Vibrational levels v = 0 to 5 of ⁸⁹Y¹²⁷I

The ¹Σ⁺ state of ⁸⁹Y¹²⁷I, not rotating, is modelled in cm⁻¹ on the whole line by

H = −0.4643 d²/dx² + V, V = 23040y² + 600y³ + 1900y⁴ + 2100y⁵ + 1200y⁶, y = 1 − e⁻ˣ < 1.

Here x = 1.2(r − 2.814) for a bond length r in Å, and the reduced mass 52.28 u gives the kinetic coefficient K = 0.4643. V was fitted to CCSD(T)/def2-TZVPP energies from 2.55 to 3.14 Å (rms error 0.2 cm⁻¹ about its unrounded minimum) and made to keep a single well outside that range; the rounded numbers define H.

Enclose the eigenvalues E₀ < … < E₅. Could a single Morse curve have these 6 levels? All claims are about this model, not about experiment.

Bounds, including derived ones and any figure marked "at least", are rounded outwards (lower ones down, upper ones up). Unless stated otherwise, widths and differences come from the printed numbers.

A lower bound on E₅ from a trial function needs one on E₆ first. The Morse curve M = 23060(y + 0.0005)² − 2 lies under V, since V − M ≈ 1.994 − 23.06y − 20y² + 600y³ + 1900y⁴ + 2100y⁵ + 1200y⁶ is never negative for y ≤ 1 (Sturm's theorem). Its levels, 207.0504(v + ½) − 0.4643(v + ½)² − 2, are lower bounds by the min–max principle: E₀ ≥ 101.4, E₁ ≥ 307.5, E₂ ≥ 512.7, E₃ ≥ 716.9, E₄ ≥ 920.3, E₅ ≥ 1122.7 and E₆ ≥ 1324.2.

As trial functions take φ_v = exp(−(222.8 − v)x − 223.2e⁻ˣ) L_v^(445.6 − 2v)(446.4e⁻ˣ), with L a Laguerre polynomial. They are the eigenfunctions of a Morse curve close to 23131(y + 0.000448)², and their mean energies ε and variances σ² are rational. Kato's inequalities, ε − σ²/(β − ε) ≤ E_v ≤ ε + σ²/(ε − α) for E_(v−1) ≤ α < ε < β ≤ E_(v+1), pass each level's best bound so far to its neighbour. Going down, the first step is 1126.04370 − 3.4638/(1324.2 − 1126.04370) for E₅. Going up from E₀ ≤ 103.3473, the first step is 309.42490 + 1.515/206.0776 for E₁.

v | ε | σ² | lower | upper
0 | 103.34722 | 0.6891 | 103.3438 | 103.3473
1 | 309.42490 | 1.515 | 309.4175 | 309.4323
2 | 514.72976 | 1.544 | 514.7222 | 514.7373
3 | 719.26546 | 1.319 | 719.2589 | 719.2720
4 | 923.03559 | 1.619 | 923.0276 | 923.0436
5 | 1126.04370 | 3.4638 | 1126.0262 | 1126.0608

Lehmann's method uses all functions at once: if (H − λ)(H − 1324.2) is negative on a j-dimensional space, at least j levels lie between λ and 1324.2, and as at most 6 lie below that, E_(6−j) > λ. Take exp(−(217.8 + k)x − 223.2e⁻ˣ) for k = 0, …, N − 1, which span φ₀ to φ₅ at N = 6. With Ritz values from above, the widths, in parts per million of the fundamental (206.1 cm⁻¹), are as follows. The first row is the table above, and the others are taken before rounding. Only the first row's time includes optimizing the exponents.

functions | E₀ | E₁ | E₂ | E₃ | E₄ | E₅ | time
one each | 17 | 72 | 73 | 64 | 78 | 170 | 700 ms
N = 6 | <0.001 | <0.001 | 0.0052 | 5.7 | 16 | 75 | 8 ms
N = 10 | <0.001 | <0.001 | <0.001 | <0.001 | <0.001 | 0.77 | 10 ms
N = 14 | <0.001 | <0.001 | <0.001 | <0.001 | <0.001 | <0.001 | 20 ms

For v = 2 and 3, ε is provably below E_v (by up to 0.00075), so the mean alone would have been a false upper bound. The best of these enclosures for ⁸⁹Y¹²⁷I, rounded outwards, are:

v | E_v | E_v − 2E_(v−1) + E_(v−2)
0 | [103.34404, 103.34405] | –
1 | [309.42420, 309.42421] | –
2 | [514.73051, 514.73052] | [−0.77387, −0.77383]
3 | [719.26606, 719.26607] | [−0.77078, −0.77074]
4 | [923.03384, 923.03385] | [−0.76779, −0.76775]
5 | [1126.03677, 1126.03678] | [−0.76487, −0.76483]

A Morse spectrum has equal second differences, so these levels are not one. Extrapolating it from the lowest three gives 10E₂ − 15E₁ + 6E₀ for v = 5. That lies in [1126.00619, 1126.00650], and is too low by at least 0.030 cm⁻¹.

Gaps and ratios use the printed bounds unless stated. Intermediate decimals and uncertified values are each rounded from full precision.